The anatomy of a DQG certificate for triplet FeF₂, (12e, 9o)

The model geometry, chosen for the triplet, is linear, with these bond lengths in Å: each Fe–F 1.73. H is the Coulomb Hamiltonian of 12 electrons in the 9 natural orbitals of a ³B₃g CASSCF/cc-pVDZ solution, with 16 inner orbitals (5 ag, 5 b₁u, 3 b₂u, 3 b₃u) kept full. This finite model is defined by its integrals in double precision, and its lower bounds say nothing about the continuum.

Orbitals (D2h labels; main atomic weights; outer means beyond the valence shells):
1 (b₂g), 2 (b₃g): π(Fe–F); F 2p 95%
3 (ag): σ(Fe–F); F 2p 85%, Fe 3d 9%
4 (ag), 5 (b₁g): Fe 3dδ
6 (b₃g), 7 (b₂g): Fe 3dπ
8 (ag): σ on Fe; Fe 3d 85%
9 (ag): partly outer σ

The determinant Φ with occupations |222212100⟩ and unpaired spins up lies at −1461.3283 hartree. E is H's lowest triplet eigenvalue, in millihartree (mEh) from there, and −E will be called the correlation energy. Which spin and symmetry blocks of the D, Q and G conditions carry the lower bound, and which squares hold its slack?

Energy bounds are rounded outwards (lower ones down, upper ones up). The gaps and percentages that follow come from the printed numbers, except the channels' shares in Φ and Ψ, which are rounded to add up to 100%.

⟨H⟩ is linear in the one- and two-electron density matrices (the moments), so its minimum under conditions that every state obeys is a lower bound, here certified in interval arithmetic. The minimizing moments are called the optimum. With annihilators a, occupations n = a†a and their total N, ⟨B†B⟩ ≥ 0 for any linear combination B of monomials aa (D), a†a† (Q) or a†a (G). For aaa (T1) or a†aa (T2), the three-electron terms cancel in ⟨B†B + BB†⟩ ≥ 0. T2′ is ⟨B†B + CC†⟩ ≥ 0, where C is of type a†aa and B adds single annihilators to it. The moments are averaged over the triplet (Φ's and Ψ's below, too), and obey the sum rules ⟨S²⟩ = 2 and ⟨X(N − 12)⟩ = 0 for X = 1 or a†a. So the 12 electrons form 20 singlet and 46 triplet pairs, and the 6 holes 5 and 10. The singlet operators are P(p,q) = (a_p↑a_q↓ + a_q↑a_p↓)/√2, P(p,p) = a_p↑a_p↓ and C(p,q) = (a†_p↑a_q↑ + a†_p↓a_q↓)/√2, and the triplets are represented by R(p,q) = a_p↑a_q↑ and M(p,q) = a†_p↑a_q↓. Each condition thus splits into a singlet and a triplet channel, which are matrices with a row for each operator.

Full CI (858 ³B₃g functions) gives a state Ψ with the leading weights |222212100⟩ 0.439, |222121200⟩ 0.439, |222121020⟩ 0.032, |222210120⟩ 0.032, |222112110⟩ 0.025, |222021210⟩ 0.013 and occupations 1.999, 1.999, 1.994, 1.469, 1.469, 1.437, 1.437, 0.190, 0.004. With such a weight, Φ may lie well above the Hartree–Fock determinant, which would make relative gaps look smaller. Another triplet has practically the same energy, so an optimum may resemble a mixture of states more than Ψ. Ψ proves E ≤ −37.61 and is numerically exact, so a lower bound's gap to that is its own slack. DQG gives E ≥ −78.1 in 0.2 s, a gap of 40.49 mEh, or 108% of the correlation energy.

The multipliers found write H − L = Σ w B†B, with L the bound and w ≥ 0 in mEh, up to the sum rules and the spin average. So in Φ the squares add up to −L = 78.1 mEh. These are the largest, with the leading terms of each normalized B (all such details are uncertified).
block | terms of B that annihilate Φ | its other terms | w | ⟨B†B⟩ in Φ | product
G singlet Ag | 0.58 C(4,8) + 0.41 C(3,4) − 0.17 C(1,7) + … | −0.40 C(6,6) + 0.40 C(7,7) + 0.29 C(8,4) − 0.08 C(1,1) + 0.08 C(2,2) | 100 | 0.16 | 16.0
Q singlet Ag | 0.44 P†(4,4) + 0.44 P†(5,5) + 0.42 P†(6,6) + … | 0.39 P†(8,8) + … | 101 | 0.15 | 15.2
G singlet B₂g | 0.47 C(1,3) + 0.41 C(4,7) − 0.32 C(6,5) + … | −0.41 C(5,6) + 0.32 C(7,4) − 0.15 C(8,7) + … | 86.6 | 0.15 | 13.0
G singlet B₁g | 0.58 C(5,8) + 0.41 C(3,5) − 0.40 C(6,7) + … | −0.40 C(7,6) + 0.29 C(8,5) + … | 100 | 0.12 | 12.0
That is 72% of the sum.

In Ψ they add up to the gap, and the bound would be exact if every B annihilated Ψ. These are the largest there.
block | terms of B that annihilate Φ | its other terms | w | ⟨B†B⟩ in Ψ | product
G singlet B₁g | 0.58 C(5,8) + 0.41 C(3,5) − 0.40 C(6,7) + … | −0.40 C(7,6) + 0.29 C(8,5) + … | 100 | 0.087 | 8.70
G singlet Ag | 0.58 C(4,8) + 0.41 C(3,4) − 0.17 C(1,7) + … | −0.40 C(6,6) + 0.40 C(7,7) + 0.29 C(8,4) − 0.08 C(1,1) + 0.08 C(2,2) | 100 | 0.087 | 8.70
Q singlet Ag | 0.44 P†(4,4) + 0.44 P†(5,5) + 0.42 P†(6,6) + … | 0.39 P†(8,8) + … | 101 | 0.052 | 5.25
G singlet B₂g | 0.47 C(1,3) + 0.41 C(4,7) − 0.32 C(6,5) + … | −0.41 C(5,6) + 0.32 C(7,4) − 0.15 C(8,7) + … | 86.6 | 0.040 | 3.46
That is 64% of the sum.

Each channel's share of those two sums, over all its squares before rounding, and the bound without it:
channel | rows | in Φ | in Ψ | E ≥ without it | factor on the gap
D singlet | 45 | 3% | 1% | −80.4 | ×1.06
D triplet | 36 | < 1% | < 1% | −78.2 | ×1.00
Q singlet | 45 | 23% | 16% | −103.7 | ×1.63
Q triplet | 36 | 2% | 4% | −86.6 | ×1.21
G singlet | 81 | 68% | 74% | −302 | ×6.53
G triplet | 81 | 4% | 5% | −86.6 | ×1.21

Without the G singlet, the optimum violates G, for example on orbitals 2 [π(Fe–F)], 6 [Fe 3dπ], 8 [σ on Fe] and 9 [partly outer σ]. Take B₁ = a†₆↑a₂↑ and B₂ = a†₈↑a₉↑.
rounded mean of | Ψ | optimum
B₁†B₁ = n₂↑(1−n₆↑) = n₂↑ − n₂↑n₆↑ | 0.282 | 0.467
B₂†B₂ = (1−n₈↑)n₉↑ = n₉↑ − n₈↑n₉↑ | 0.002 | −0.009
B₁†B₂ = a†₂↑a₆↑a†₈↑a₉↑ = a†₂↑a†₈↑a₉↑a₆↑ | 0.000 | 0.227
The last column's −0.009 for B₂ is already impossible, and the cross term makes it worse. For B = B₁ − 2B₂, ⟨B†B⟩ = 0.467 − 4×0.009 − 4×0.227 = −0.477, against 0.290 in Ψ.

Without the Q singlet, the optimum violates Q, for example on orbitals 4, 5 [Fe 3dδ]. Take B₁ = a†₄↑a†₅↓ and B₂ = a†₄↓a†₅↑.
rounded mean of | Ψ | optimum
B₁†B₁ = (1−n₄↑)(1−n₅↓) = 1 − n₄↑ − n₅↓ + n₄↑n₅↓ | 0.015 | −0.014
B₂†B₂ = (1−n₄↓)(1−n₅↑) = 1 − n₄↓ − n₅↑ + n₄↓n₅↑ | 0.015 | −0.014
B₁†B₂ = a₅↓a₄↑a†₄↓a†₅↑ = a†₄↓a†₅↑a₅↓a₄↑ | −0.013 | 0.101
The last column's −0.014 for B₁ is already impossible, and the cross term makes it worse. For B = B₁ − B₂, ⟨B†B⟩ = −0.014 − 0.014 − 2×0.101 = −0.230, against 0.056 in Ψ.

Without the Q triplet, the optimum violates Q, for example on orbitals 4, 5 [Fe 3dδ] and 6, 7 [Fe 3dπ]. Take B₁ = a†₆↑a†₇↑ and B₂ = a†₄↑a†₅↑.
rounded mean of | Ψ | optimum
B₁†B₁ = (1−n₆↑)(1−n₇↑) = 1 − n₆↑ − n₇↑ + n₆↑n₇↑ | 0.032 | 0.123
B₂†B₂ = (1−n₄↑)(1−n₅↑) = 1 − n₄↑ − n₅↑ + n₄↑n₅↑ | 0.003 | −0.012
B₁†B₂ = a₇↑a₆↑a†₄↑a†₅↑ = a†₄↑a†₅↑a₇↑a₆↑ | 0.003 | −0.087
The last column's −0.012 for B₂ is already impossible, and the cross term makes it worse. For B = B₁ + 2B₂, ⟨B†B⟩ = 0.123 − 4×0.012 − 4×0.087 = −0.273, against 0.056 in Ψ.

Without the G triplet, the optimum violates G, for example on orbital 9 [partly outer σ]. For B = a†₉↑a₉↓, B†B = (1−n₉↑)n₉↓ = n₉↓ − n₉↑n₉↓ has the mean 0.001 in Ψ, but −0.025 in that optimum.

Without the D singlet, the optimum violates D, for example on orbital 8 [σ on Fe]. For B = a₈↓a₈↑, B†B = n₈↑n₈↓ has the mean 0.069 in Ψ, but −0.074 in that optimum.

Dropping a single symmetry block of G gives these lower bounds, and factors on the gap.
symmetry | rows | singlet | triplet
Ag | 25 | −290 (×6.23) | −86.2 (×1.20)
B₁g | 16 | −121.3 (×2.07) | −78.5 (×1.01)
B₂g | 20 | −109.3 (×1.77) | −78.3 (×1.00)
B₃g | 20 | −109.3 (×1.77) | −78.3 (×1.00)

Adding three-index channels to DQG, one at a time:
added | rows | E ≥ | gap closed | seconds
T1 doublet | 240 | −72.2 | 15% | 0.6
T1 quartet | 84 | −77.5 | 1.5% | 0.4
T2′ doublet | 738 | −47.14 | 76% | 3.8
T2′ quartet | 324 | −76.5 | 4.0% | 0.8
all four | 1386 | −46.83 | 77% | 4.0